Bounds on the magnetization curve of the spin-1/2 Heisenberg antiferromagnet on a five-coordinated trigonal net, J = (1/2, 3/4, 1)

Spins 1/2 sit on an infinite five-coordinated trigonal net. Its 3D cell has six sites (A1 to A6), and A2(0,1,0) is A2 shifted by (0,1,0) cells. Each cell's 15 bonds form three symmetry classes:
class 1, J₁ = 1/2: A1–A2, A1–A2(0,1,0), A3–A6, A3–A6(1,0,0), A4–A5, A4–A5(1,1,0) (making chains)
class 2, J₂ = 3/4: A1–A5(0,1,−1), A2–A6(0,0,1), A3–A4 (making dimers)
class 3, J₃ = 1: A1–A4(−1,0,0), A1–A6, A2–A3, A2–A5, A3–A5(0,0,−1), A4–A6(1,0,1) (making chains)
H = Σ J Sᵢ·Sⱼ − h Σ Sᶻᵢ counts each bond once, with ħ = 1. Bound the ground-state energy per site e at every h ≥ 0, and the field h* at which all spins become polarized.

Decimal bounds and ranges are rounded outwards (lower ends down, upper ends up). Gaps and the trial energy's size come from the rounded bounds.

Let c₁, c₂, c₃ be the mean of ⟨S·S⟩ over each class, and m that of ⟨Sᶻ⟩. Then e = (1/2)c₁ + (3/8)c₂ + c₃ − hm. A piece with total spin T has Tᶻ ≤ T, so any rising line under its levels, plotted against T, is an operator inequality in Tᶻ. Averaged over the piece's symmetry copies, it holds for these means in any state. S₁, S₂, … are a piece's spins as listed, and a sum of spins shares its letter with its quantum number.

The bond A1–A2 has levels −3/4, 1/4 at T = 0, 1, so c₁ ≥ max[−3/4, 2m − 3/4].
The bond A1–A5(0,1,−1) likewise gives c₂ ≥ max[−3/4, 2m − 3/4].
The bond A1–A4(−1,0,0) likewise gives c₃ ≥ max[−3/4, 2m − 3/4].
(a) On the four-arm star {A1, A2, A6, A4(−1,0,0), A5(0,1,−1)}, K = S₂+S₃+S₄+S₅ and T = S₁+K give S₁·K = (1/2)T(T+1) − (1/2)K(K+1) − 3/8. Its lowest level for each T is −1, −3/2, 1 at T = 1/2, 3/2, 5/2, and Tᶻ averages to 5m. So
  c₁ + c₂ + 2c₃ ≥ max[−3/2, (25/2)m − 21/4].
(b) On the square {A1, A3(−1,0,0), A6, A4(−1,0,0)} (opposite corners first), K = S₁+S₂, L = S₃+S₄ and T = K+L give K·L = (1/2)T(T+1) − (1/2)L(L+1) − (1/2)K(K+1). Its lowest level for each T is −2, −1, 1 at T = 0, 1, 2, and Tᶻ averages to 4m. So
  c₁ + c₂ + 2c₃ ≥ max[−2, 4m − 2, 8m − 3].
(c) The four-arm star {A1, A2, A6, A2(0,1,0), A4(−1,0,0)} has the levels of (a), and Tᶻ averages to 5m. So
  2c₁ + 2c₃ ≥ max[−3/2, (25/2)m − 21/4].

Minimizing e under these, with c₁ ≤ 1/4, c₂ ≤ 1/4, c₃ ≤ 1/4 and |m| ≤ 1/2, gives a broken line:
h | optimal c₁, c₂, c₃ | optimal m | e ≥
0 to 1/4 | 0, 0, −3/4 | 0 | −3/4
1/4 to 7/4 | −1/4, −1/4, −1/2 | 1/8 | −23/32 − (1/8)h
7/4 to 9/4 | −3/8, −1/8, −3/8 | 3/16 | −39/64 − (3/16)h
9/4 to 15/4 | −1/4, −1/4, −1/4 | 1/4 | −15/32 − (1/4)h
above 15/4 | 1/4, 1/4, 1/4 | 1/2 | 15/32 − (1/2)h
As e is concave in h, and its slope is at least −1/2, only the corners need proof, each by a positive combination of the inequalities:
  h = 0: e = (1/8)c₃ + (3/8)(c₁ + c₂ + 2c₃) + (1/8)(c₁ + c₃) ≥ −3/32 − 9/16 − 3/32 = −3/4
  h = 1/4: e = (1/8)(c₃ − 2m) + (3/8)(c₁ + c₂ + 2c₃) + (1/8)(c₁ + c₃) ≥ −3/32 − 9/16 − 3/32 = −3/4
  h = 7/4: e = (1/8)(c₃ − 2m) + (3/8)(c₁ + c₂ + 2c₃ − 4m) + (1/8)(c₁ + c₃) ≥ −3/32 − 3/4 − 3/32 = −15/16
  h = 9/4: e = (1/8)(c₁ − 2m) + (1/4)(c₃ − 2m) + (3/8)(c₁ + c₂ + 2c₃ − 4m) ≥ −3/32 − 3/16 − 3/4 = −33/32
  h = 15/4: e = (1/2)(c₁ − 2m) + (3/8)(c₂ − 2m) + (c₃ − 2m) ≥ −3/8 − 9/32 − 3/4 = −45/32

Trial states give upper bounds. In the cone state the spins have azimuth 0° at A1, 180° at A2, 0° at A3, 180° at A4, 0° at A5, 180° at A6, advancing by 0°, 0° and 180° per cell along the axes, and one polar angle θ. So e ≤ −(15/32) sin²θ + (15/32) cos²θ − (1/2)h cos θ, which is least at cos θ = (4/15)h, up to 1.
State 1 has all spins up: c₁ = 1/4, c₂ = 1/4, c₃ = 1/4 and m = 1/2, so e ≤ 15/32 − (1/2)h.

The pieces are added one at a time below. Gaps are relative to 0.468, the size of the trial energy at h = 0. The last column is what the inequalities allow once e is at most the trial energy, before that is rounded.
h | e ≥ from bonds | with (a) | with (b) | with (c) | e ≤ | gap | m over its saturated value
0 | −1.407 | −0.782 | −0.782 | −0.750 | −0.468 (cone) | 60% | ≤ 0.50
1 | −1.407 | −0.891 | −0.875 | −0.844 | −0.535 (cone) | 66% | ≤ 0.64
2 | −1.407 | −1.079 | −1.000 | −0.985 | −0.735 (cone) | 53% | ≤ 0.77
3 | −1.407 | −1.266 | −1.219 | −1.219 | −1.068 (cone) | 32% | 0.23 to 0.90

Above h = 15/4 the lower bound equals the polarized state's energy, so h* ≤ 15/4 = 3.75. The cone is lower than that state up to h = 15/4. So h* = 15/4 exactly.